The Neumann gap of a decomino

· A · B
· C D E
F G H ·
I J · ·

With ∂ψ/∂n = 0 on the boundary of these 10 unit squares, the continuum −∇² has λ₁ = 0. Bound λ₂. Where does the comparison with a graph lose?

Bounds are rounded outwards (lower ones down, upper ones up). Widths come from the printed bounds.

Let m be the mean of ψ on a square. Over adjacent pairs, Σ(m − m′)² ≤ ∫|∇ψ|², and the variance within the squares is at most ∫|∇ψ|²/π². Adding the variances between and within them gives 1/λ₂ ≤ 1/a + 1/π², where a is the gap of the squares' graph Laplacian.

Dropping GH and IJ leaves a tree. Join every pair of squares by its path. By Cauchy–Schwarz, 10/a is at most the largest total length of the paths through one link.

link | smaller side | sizes | each side's summed distances to it | total length
CD | BDEH | 4, 6 | 4, 9 | 4×6 + 6×4 + 4×9 = 84
CG | FGIJ | 4, 6 | 4, 9 | 4×6 + 6×4 + 4×9 = 84
DE | BE | 2, 8 | 1, 16 | 2×8 + 8×1 + 2×16 = 56
FG | FI | 2, 8 | 1, 16 | 2×8 + 8×1 + 2×16 = 56
BE | B | 1, 9 | 0, 24 | 9 + 24 = 33
FI | I | 1, 9 | 0, 24 | 9 + 24 = 33
DH | H | 1, 9 | 0, 18 | 9 + 18 = 27
GJ | J | 1, 9 | 0, 18 | 9 + 18 = 27
AC | A | 1, 9 | 0, 16 | 9 + 16 = 25

So a ≥ 5/42 and λ₂ ≥ 0.117. The full Laplacian has the diagonal (1, 1, 3, 3, 2, 2, 4, 2, 2, 2). With 0.276 taken off it, the pivots are 0.724, 0.724, 1.34, 1.98, −0.162, 1.72, 2.99, 2.78, 1.03, 0.0027. Only E's is negative, so a > 0.276 and λ₂ ≥ 0.268. From above, try a bilinear ψ with these corner values:

  ·   2   2  22  21
  ·   1   3  15  19
−13  −7   0   8  17
−14 −12  −6   1   ·
−15 −14 −13   ·   ·

Summed from A to J, ∫|∇ψ|² = (10 + 160 + 328 + 766 + 400 + 166 + 436 + 592 + 28 + 220)/6 = 1553/3, ∫ψ² = (148 + 13414 + 178 + 1900 + 8026 + 4840 + 1624 + 316 + 6820 + 4660)/36 = 20963/18 and ∫ψ = −1/4. Without its mean, ψ gives λ₂ ≤ 0.445. On triangles of diameter h, Crouzeix–Raviart elements with Liu's correction, and conforming linear ones, give these lower and upper bounds:

h | edges | lower | upper | width/upper | time
1 | 69 | 0.322 | 0.448 | 28% | 9 ms
1/2 | 258 | 0.351 | 0.400 | 12% | 20 ms
1/4 | 996 | 0.364 | 0.383 | 5.0% | 30 ms
1/8 | 3912 | 0.3694 | 0.3767 | 1.9% | 0.2 s (also bounding λ₃ to λ₆)

Test each step on an accurate normalized trial state, of energy 0.3729 (uncertified). Its Σ(m − m′)² is 0.2737, which is 73% of that energy. Its means carry 97.3% of the norm, and their Rayleigh quotient on the graph is 0.281, against a ≈ 0.276. The largest jumps in m are 0.26 at DE, 0.20 at CD, 0.19 at GH and 0.17 at DH.